Three electrons in a double well, in one dimension

Three electrons (ħ = m = 1) move in the continuum on the whole line, in the potential v(x) = −4 exp(−(x + 1.25)²/0.5625) − 4 exp(−(x − 1.25)²/0.5625). They have the softened Coulomb repulsion w(r) = 1/√(r² + 1). E is the lowest doublet.

Bounds, including those on v, orbital energies and Onsager's cost, are rounded outwards (lower ones down, upper ones up). Gaps and the percentage recovered come from the printed numbers.

Cutting the line at ±6 with Neumann conditions can only lower E, and v ≥ −0.001 outside. With one, two or three electrons out there, their repulsion dropped and the rest bounded as below, the energy is at least −4.546 − 0.001 = −4.547, −2.514 − 2 × 0.001 = −2.516 or −3 × 0.001 = −0.003. So a lower bound for |x| < 6 holds on the whole line, up to −4.547.

Inside the cuts, orbitals 1 to 6 have energies of at least −2.514, −2.395, −0.397, −0.019, 0.090, 0.219. Dropping w gives E ≥ −2 × 2.514 − 2.395 = −7.423.

Onsager: w is positive definite, so the three electrons with countercharges 1.4 and 1.4 at −1.25 and 1.25 have energy ≥ 0, self-terms included. In place of their repulsion, v gains 1.4w(|x + 1.25|) + 1.4w(|x − 1.25|), at a cost of ½(3 + 1.4² + 1.4²)w(0) + 1.96w(2.5) ≤ 4.188. The new levels inside the cuts give E ≥ −2 × 0.690 − 0.577 − 4.188 = −6.145, recovering 77% of w's effect (about 1.65).

A preliminary trial state gives E ≤ −5.77. Bazley's inequality w ≥ P[P(w + c)⁻¹P]⁻¹P − c holds for any projection P and shift c > 0. If P keeps the orbital products with energy under the cutoff −5.77 + 3c, all others stay at or above −5.77, and a finite matrix gives the bound. Projected singly, the pairs in the orbitals (1,1,2), even or odd under exchange, would trade means for harmonic means:
pair | number | ⟨w⟩ | 1/⟨1/(w + 0.15)⟩ − 0.15
(1,1) even | 1 | 0.638 | 0.551
(1,2) odd | 1.5 | 0.633 − 0.241 ≈ 0.392 | 0.376
(1,2) even | 0.5 | 0.633 + 0.241 ≈ 0.874 | 0.853
First order is about −7.423 + 0.638 + 1.5 × 0.392 + 0.5 × 0.874 ≈ −5.760. The cutoff −5.32 keeps three doublets and gives −5.805. The best trial state's main configurations in the first eight orbitals have these uncertified weights.
orbitals | energy | in that matrix's lowest state | in the best trial state (hard-wall orbitals)
(1,1,2) | −2 × 2.514 − 2.395 = −7.423 | 1.0000 | 0.9939
(1,2,3) | −2.514 − 2.395 − 0.397 = −5.306 | left out | 0.0039
(1,1,4) | −2 × 2.514 − 0.019 = −5.047 | left out | 0.0011
(1,1,6) | −2 × 2.514 + 0.219 = −4.809 | left out | 0.0002
all others | – | under 0.0005 | 0.0009

Rayleigh–Ritz with walls at ±6 gives upper bounds, and gaps are relative to w's effect, 1.65.
c | cutoff | Neumann states | lower | upper | gap | time
0.15 | −5.32 | 3 | −5.805 | −5.760 | 2.7% | 30 ms
0.3 | −4.87 | 10 | −5.790 | −5.771 | 1.2% | 30 ms
1 | −2.77 | 42 | −5.7787 | −5.7746 | 0.25% | 30 ms
2 | 0.23 | 187 | −5.77597 | −5.77540 | 0.035% | 50 ms
3 | 3.23 | 473 | −5.77566 | −5.77551 | 0.0091% | 0.18 s
5 | 9.23 | 1269 | −5.775570 | −5.775550 | 0.0012% | 1.3 s
So −5.775570 ≤ E ≤ −5.775550. The trial state has ⟨Σw⟩ ≈ 1.63 and largest natural occupations 1.998, 1.000, 0.001, under 0.001, with 1.50 and 1.50 electrons nearest to x = −1.25 and 1.25.

Other repulsions give:
w | E
0.1/√(r² + 1) | [−7.25607, −7.25606]
0.25/√(r² + 1) | [−7.00762, −7.00759]
0.5/√(r² + 1) | [−6.59509, −6.59502]
1.5/√(r² + 1) | [−4.96365, −4.96342]